A rotating quantum dot: 7 spin-polarized electrons with angular momentum 27 at coupling 4

In the 2D continuum and in oscillator units, 7 spin-polarized electrons have H = Σ (pᵢ² + rᵢ²)/2 + Σ 4/rᵢⱼ, with 21 pairs. Bound the lowest energy E with total angular momentum 27.

Final and intermediate bounds are rounded outwards (lower ones down, upper ones up), with their coefficients rounded in the safe direction. Gaps come from the printed bounds.

1. No repulsion. Angular momentum 27 takes at least 27 quanta, so E ≥ 27 + 7 = 34.

2. A tangent. 1/r is convex in r², so 1/r ≥ 3/(2d) − r²/(2d³) for any d > 0, which leaves a solvable oscillator. The sum of rᵢⱼ² is the particle number times the sum of squared distances from the centre of mass, so only the relative modes soften, to a frequency Ω. Here Ω² = 1 − 28/d³ and the constant is 126/d. The 27 quanta cost 1 each in the centre of mass and Ω < 1 otherwise, so with zero-point motion the oscillators give at least 1 + 33Ω. At and near the optimized d:
d = 3.5: Ω = √(1 − 28/3.5³) ≥ 0.5890 and E ≥ 1 + 33·0.5890 + 126/3.5 ≥ 56.43
d = 3.9: Ω = √(1 − 28/3.9³) ≥ 0.7266 and E ≥ 1 + 33·0.7266 + 126/3.9 ≥ 57.28
d = 4.9: Ω = √(1 − 28/4.9³) ≥ 0.8729 and E ≥ 1 + 33·0.8729 + 126/4.9 ≥ 55.51

3. A determinant. Fill the unit oscillator's orbitals, labelled by right and left circular quanta: (0,0) (2,0) (3,0) (4,0) (5,0) (6,0) (7,0) for all spins parallel. The pair distribution follows from the form factors ⟨a|e^(ik·r)|b⟩, quoted without e^(−x/2), where x = k²/2. Each mode contributes the Laguerre polynomial Lₙ(y) on the diagonal, and the squared modulus (m!/n!)y^(n−m)[Lₘ^(n−m)(y)]² between m < n quanta, with y = x/2.
The diagonal form factors sum to 7 − 27x/2 + 7x² − 35x³/24 + 7x⁴/48 − 7x⁵/960 + x⁶/5760 − x⁷/645120, whose square is 49 − 189x + 1121x²/4 − 2513x³/12 + 1085x⁴/12 − 24.45625x⁵ + 4193x⁶/960 − 24521x⁷/46080 + 5807x⁸/129024 − 367x⁹/138240 + 599x¹⁰/5529600 − 11x¹¹/3686400 + 7x¹²/132710400 − x¹³/1857945600 + x¹⁴/416179814400.
Exchange removes the sum of all squared moduli, 7 − 2x + 7x² − 169x³/24 + 289x⁴/64 − 3361x⁵/1920 + 1123x⁶/2560 − 3383x⁷/46080 + 1547x⁸/184320 − 2557x⁹/3870720 + 5519x¹⁰/154828800 − x¹¹/774144 + 223x¹²/7431782400 − x¹³/2477260800 + x¹⁴/416179814400.
Halving the rest, Σ⟨e^(ik·rᵢⱼ)⟩ = (21 − 187x/2 + 1093x²/8 − 1619x³/16 + 16493x⁴/384 − 8719x⁵/768 + 6035x⁶/3072 − 3523x⁷/15360 + 5249x⁸/286720 − 2573x⁹/2580480 + 3751x¹⁰/103219200 − 131x¹¹/154828800 + 169x¹²/14863564800 − x¹³/14863564800)e^(−x). By Fourier transformation, xʲe^(−x) adds to ⟨rˢ⟩ the Gaussian's value times (−s/2)(1 − s/2)…(j − 1 − s/2).
In Σ⟨1/rᵢⱼ⟩ the powers of x count as 1, 1/2, 3/4, 15/8, … times √(π/2), which gives (21 − 187/4 + 3279/32 − 24285/128 + 577255/2048 − 2746485/8192 + 20911275/65536 − 31738707/131072 + 303995835/2097152 − 281473335/4194304 + 1559294451/67108864 − 381197817/67108864 + 3770269503/4294967296 − 557732175/8589934592)·√(π/2) ≤ 8.4477.
Its centre of mass isn't in the ground state, so the determinant is kept whole, with the oscillator energy 34, half of it kinetic.

4. The upper bound. Stretching that state by t gives ⟨H⟩ ≤ 17/t² + 17t² + 33.791/t. At t = 1.22, E ≤ 64.43.

Result: 57.28 ≤ E ≤ 64.43. The gap is 23.5% of the trial energy's rise above step 1, 30.43.

The single tangent and the same determinant at other couplings, with gaps relative to the upper bound's rise above 34:
Coupling 0.8: 38.970 ≤ 1 + 33·√(1 − 5.6/3.4³) + 25.2/3.4 ≤ E ≤ 17(1.05² + 1/1.05²) + 6.75816/1.05 ≤ 40.599, a gap of 24.7%
Coupling 2.4: 48.410 ≤ 1 + 33·√(1 − 16.8/3.7³) + 75.6/3.7 ≤ E ≤ 17(1.14² + 1/1.14²) + 20.27448/1.14 ≤ 52.959, a gap of 24.0%
Coupling 6: 67.73 ≤ 1 + 33·√(1 − 42/4.14³) + 189/4.14 ≤ E ≤ 17(1.3² + 1/1.3²) + 50.6862/1.3 ≤ 77.78, a gap of 23.0%
Coupling 10: 86.96 ≤ 1 + 33·√(1 − 70/4.6³) + 315/4.6 ≤ E ≤ 17(1.47² + 1/1.47²) + 84.477/1.47 ≤ 102.07, a gap of 22.2%
Coupling 20: 128.72 ≤ 1 + 33·√(1 − 140/5.45³) + 630/5.45 ≤ E ≤ 17(1.77² + 1/1.77²) + 168.954/1.77 ≤ 154.14, a gap of 21.2%